Lower bounds from spin-reflection positivity for a C₁₀H₁₀ hydrocarbon with one square in the Pariser–Parr–Pople model

The molecule is C₁₀H₁₀, with the SMILES C=CC(=C)C(=C)C1=CC=C1. Its 10 carbons, numbered in that order, have one π orbital each, and the 10 bonds are 1–2–3–4, 5–6, 7–8–9–10, 3–5, 5–7 and 7–10. The Hamiltonian is H = −Σ tᵢⱼhᵢⱼ + U Σ nᵢ↑nᵢ↓ + Σ Vᵢⱼ(nᵢ − 1)(nⱼ − 1), where hᵢⱼ = Σσ (c†ᵢσ cⱼσ + h.c.) hops along a bond. The hopping tᵢⱼ is 2.6 eV on 1–2, 3–4 and 5–6, 2.2 eV on 2–3, 3–5 and 5–7, and 2.4 eV on the other bonds, with U = 11.26 eV. The geometry is idealized as flat, with bonds of 1.4 Å, regular rings, radial bonds from the rings and 120° angles in the chains; 1–2–3–5, 2–3–5–7 and 3–5–7–8 are trans. The last sum has each pair of atoms once. At r Å apart, Vᵢⱼ is Ohno's form U/√(1 + (Ur/14.4)²) rounded to 0.01 eV, which at the shortest distances gives 7.59 eV at 1.40 Å, 6.11 eV at 1.98 Å and 5.25 eV at 2.425 Å.

E(M) is the lowest energy of this finite lattice model with 10 π electrons and Sᶻ = M, that is, with total spin at least M. We certify these energies and the spin gap.

Bounds are rounded outwards (lower ones down, upper ones up), unless marked ≈. Differences and percentages come from the printed numbers, and errors marked < are rounded up.

Atoms 1, 3, 6, 7 and 9 form one sublattice, against five in the other, and we start from half the difference, M = 0. Exchange particles and holes for the down spins, with a sign on one sublattice. A state becomes a 252×252 matrix W, indexed by the occupations a of five up electrons and b of five down holes. H acts as L(W) = TW + WT + D∘W, where T is the spinless hopping, ∘ multiplies entries, and D(a, b) = ½Σᵢⱼ Vᵢⱼ(aᵢ − bᵢ)(aⱼ − bⱼ) with Vᵢᵢ = 11.26 eV. Moving one electron from atom 1 to 2 costs D = 11.26 − 7.59 = 3.67 eV. The matrix V has no eigenvalue below 1.70 eV, so the cross term −a·Vb is minus a Gram matrix.

Replacing a Hermitian W by |W| can't raise that term and changes no other, so some lowest state has W₀ ⪰ 0 (Lieb). If W ≻ 0 and L(W) ⪰ eW, then E(0) tr(W₀W) = tr(W₀L(W)) ≥ e tr(W₀W). This matrix form of Barta's bound needs only 252×252 factorizations for 63,504 amplitudes. The Hückel levels are ±5.411, ±4.335, ±2.719, ±1.541 and 0 (twice) eV. W = 1 has L(W) = 2T, so the lowest five give e ≈ 2×(−14.006) = −28.012 eV. The best determinant found gives −19.11740 eV and a converged Lanczos vector −20.39243 eV. Errors below are measured from the latter, as shares of the correlation energy between the two, 1.27503 eV.

The matrix exp(−βT) is a projected spin-density-wave state, and multiplying its entries by exp(−gD), a Jastrow factor, keeps it positive (β and g are in 1/eV). With tr W² = 1 and δ = 10⁻⁷ added to the diagonal, the largest e and the Rayleigh quotient bracket E(0) (a dash is below −100):

β | g = 0 | g = 0.02 | g = 0.05 | g = 0.07 | g = 0.1
0.3 | [−29.8, −18.5] | [−22.6, −18.3] | [−21.7, −17.8] | [−22.0, −17.4] | [−22.5, −16.6]
0.5 | [–, −19.1] | [−66, −19.48] | [−23.6, −19.62] | [−21.07, −19.53] | [−21.7, −19.1]
0.7 | [–, −18.9] | [–, −19.50] | [−36, −19.93] | [−22.8, −20.02] | [−21.8, −19.89]
1.5 | [–, −18.5] | [–, −19.2] | [−58, −19.95] | [−41, −20.18] | [−31, −20.24]
3 | [–, −18.4] | [–, −19.1] | [−74, −19.91] | [−60, −20.16] | [−48, −20.24]
10 | [–, −18.4] | [–, −19.1] | [–, −19.91] | [–, −20.16] | [–, −20.24]

The best lower bound here, at β = 0.5 and g = 0.07, errs by 53%, and the best upper bound, at β = 1.5 and g = 0.1, by 12%. The latter state's own lower bound is worse than that of W = 1. Lanczos vectors grown from W = 1 needn't be positive, so δ is tuned for their lower bounds.

steps | least eigenvalue of W | δ | E(0) ≥ | error | E(0) ≤ | error
4 | −0.03 | 0.1 | −23.16 | 217% | −17.294 | 243%
8 | −0.007 | 0.1 | −21.67 | 100% | −20.073 | 25%
12 | −0.003 | 0.03 | −22.91 | 197% | −20.376 | 1.3%
16 | −7×10⁻⁴ | 0.01 | −23.37 | 234% | −20.39186 | 0.045%
24 | −3×10⁻⁵ | 3×10⁻⁴ | −20.74 | 27% | −20.39243 | <0.0008%
32 | −5×10⁻⁶ | 3×10⁻⁵ | −20.426 | 2.6% | −20.39243 | <0.0008%

After 85 Lanczos steps, W's eigenvalues begin 0.665, 0.657, 0.145, 0.137 and 0.123, and two of the 252 are below 10⁻⁷. With δ = 10⁻⁹ it proves −20.39244 ≤ E(0) ≤ −20.39243 eV, in 0.7 s. Other sectors go the same way.

M | size of W | free electrons | E(M) ≥ | E(M) ≤ | E(M) − E(M − 1)
0 | 252 | −28.012 | −20.3925 | −20.3924 | –
1 | 210 | −28.012 | −20.0781 | −20.0780 | [0.3143, 0.3145]
2 | 120 | −24.930 | −17.6293 | −17.6292 | [2.4487, 2.4489]
3 | 45 | −19.492 | −13.7304 | −13.7303 | [3.8988, 3.8990]
4 | 10 | −10.822 | −7.4796 | −7.4795 | [6.2507, 6.2509]
5 | 1 | 0.000 | 0.0000 | 0.0000 | [7.4795, 7.4796]

So the ground state is a singlet, and the lowest state of higher spin is 0.3143 to 0.3145 eV above it, against 0.000 eV for free electrons.